Casimir inequalities for the spin-1 Heisenberg orthogonal-dimer chain

Each cell n ∈ ℤ has spins aₙ, bₙ, cₙ and dₙ of length 1 (ħ = 1), and

H = Σₙ [aₙ·bₙ + aₙ·cₙ + bₙ·dₙ + cₙ·dₙ + bₙ·cₙ + dₙ·aₙ₊₁].

Bound the ground-state energy per cell, e, in exact rationals by adding angular momenta.

Bounds and percentage ranges are rounded outwards (lower ends down, upper ends up), but a fraction's decimal after ≈ is rounded to the nearest. The gap and percentages come from the printed bounds.

Averaged over n, let x = ⟨aₙ·bₙ + aₙ·cₙ + bₙ·dₙ + cₙ·dₙ⟩/4, y = ⟨bₙ·cₙ⟩ and z = ⟨dₙ·aₙ₊₁⟩, so that e = 4x + y + z. A block here is two groups of spins, with one coupling inside each and one between them. The pairs in a group of total length A add up to [A(A + 1) − Σs(s + 1)]/2, and groups of lengths A ≥ B have a scalar product in [−B(A + 1), AB]. A block's lowest level, averaged over its images under the lattice's symmetries, is a linear inequality on the means, and a linear program combines these.

Single bonds give x ≥ −2, y ≥ −2 and z ≥ −2, so e ≥ −8 − 2 − 2 = −12.

Blocks of three spins:
- With b₁ + c₁ of length 0, 1 or 2, 2 a₁·(b₁ + c₁) + b₁·c₁ is at least 0 − 2 = −2, −4 − 1 = −5 or −6 + 1 = −5, so 4x + y ≥ −5 (the last optimum had −10).
Then e = (4x + y) + z ≥ −5 − 2 = −7. An optimal point is x = −1, y = −1, z = −2.

Blocks of up to four spins:
- With b₁ + c₁ of length 0, 1 or 2, 2 (a₁ + d₁)·(b₁ + c₁) + 3 b₁·c₁ is at least 0 − 6 = −6, −6 − 3 = −9 or −12 + 3 = −9, so 8x + 3y ≥ −9 (was −11).
- d₁·(c₁ + a₂) ≥ −1×(2 + 1), so x + z ≥ −3.
- d₁·(b₁ + c₁ + a₂) ≥ −1×(3 + 1), so 2x + z ≥ −4.
Then e = (1/3)(8x + 3y) + (2/3)(x + z) + (1/3)(2x + z) ≥ −3 − 2 − 4/3 = −19/3 ≈ −6.3333. An optimal point is x = −1, y = −1/3, z = −2. Such blocks of five or six gain nothing in x, y and z alone.

Bring in the uncoupled p = ⟨bₙ·aₙ₊₁ + cₙ·aₙ₊₁ + dₙ·bₙ₊₁ + dₙ·cₙ₊₁⟩/4, which must cancel in the end:
- With b₁ + c₁ + a₂ of length 0, 1, 2 or 3, 3 d₁·(b₁ + c₁ + a₂) + b₁·c₁ + b₁·a₂ + c₁·a₂ is at least 0 − 3 = −3, −6 − 2 = −8, −9 + 0 = −9 or −12 + 3 = −9, so 6x + y + 3z + 2p ≥ −9.
- With b₁ + c₁ of length 0, 1 or 2, −2 a₂·(b₁ + c₁) + b₁·c₁ is at least 0 − 2 = −2, −2 − 1 = −3 or −4 + 1 = −3, so y − 4p ≥ −3.
Then e = (1/4)(8x + 3y) + (1/6)(6x + y + 3z + 2p) + (1/2)(2x + z) + (1/12)(y − 4p) ≥ −9/4 − 3/2 − 2 − 1/4 = −6. An optimal point is x = −3/2, y = 1, z = −1, p = 1.

All two-group blocks of up to six among seven consecutive spins (ordered a₁, b₁, c₁, d₁, a₂, …), with 11 unknowns, stay at −6. The uncoupled p was picked with hindsight, by trying subsets of the means in this program's certificate.

From above, take products of blocks in which two groups at full length are coupled to their least total spin. The projection theorem gives the moments, and a bond between blocks has their product. Periods of 1 and 2 cells were searched.
- Single spins, repeated every two cells: point a₁, d₁, b₂, c₂ up and b₁, c₁, a₂, d₂ down. Then x = −1, y = 1 and z = −1, so e ≤ −4.
- Pairs: nothing lower was found.
- Up to five spins, repeated every cell: couple a₁ + d₁ (spin 2) with b₁ + c₁ (spin 2) to a singlet, so that, for example, ⟨a₁·b₁⟩ = −3/2. Then x = −3/2, y = 1 and z = 0, so e ≤ −5.

Numerically, locally translation-invariant density matrices on 7 spins certify e ≥ −5.644 (0.3 s for the best cluster tried), and a matrix-product state of bond dimension 32 certifies e ≤ −5.518 (0.8 s). The gap between the rational bounds −6 and −5 is 1.00, about 18% of |e| ≈ 5.518. By the numerical bounds, the rational lower bound's own error is 35 to 49% of that gap.

The matrix-product state has x = −1.389, y = 1.000, z = −0.963 and p = 0.694 (uncertified). Its excess over −6, which includes its own error, is the sum of each inequality's slack times its multiplier:

inequality | slack | multiplier | product
8x + 3y ≥ −9 | 0.888 | 1/4 | 0.222
6x + y + 3z + 2p ≥ −9 | 0.165 | 1/6 | 0.028
2x + z ≥ −4 | 0.259 | 1/2 | 0.130
y − 4p ≥ −3 | 1.224 | 1/12 | 0.102

These products, from the rounded means, add up to 0.482.

With coupling J on the z bonds, e = 4x + y + Jz. Leaving out the uncoupled pairs, the inequalities above give:

J | optimal x, y, z | e ≥
0 to 2/3 | −3/2, 1, −1 | −5 − J
2/3 to 4 | −1, −1/3, −2 | −13/3 − 2J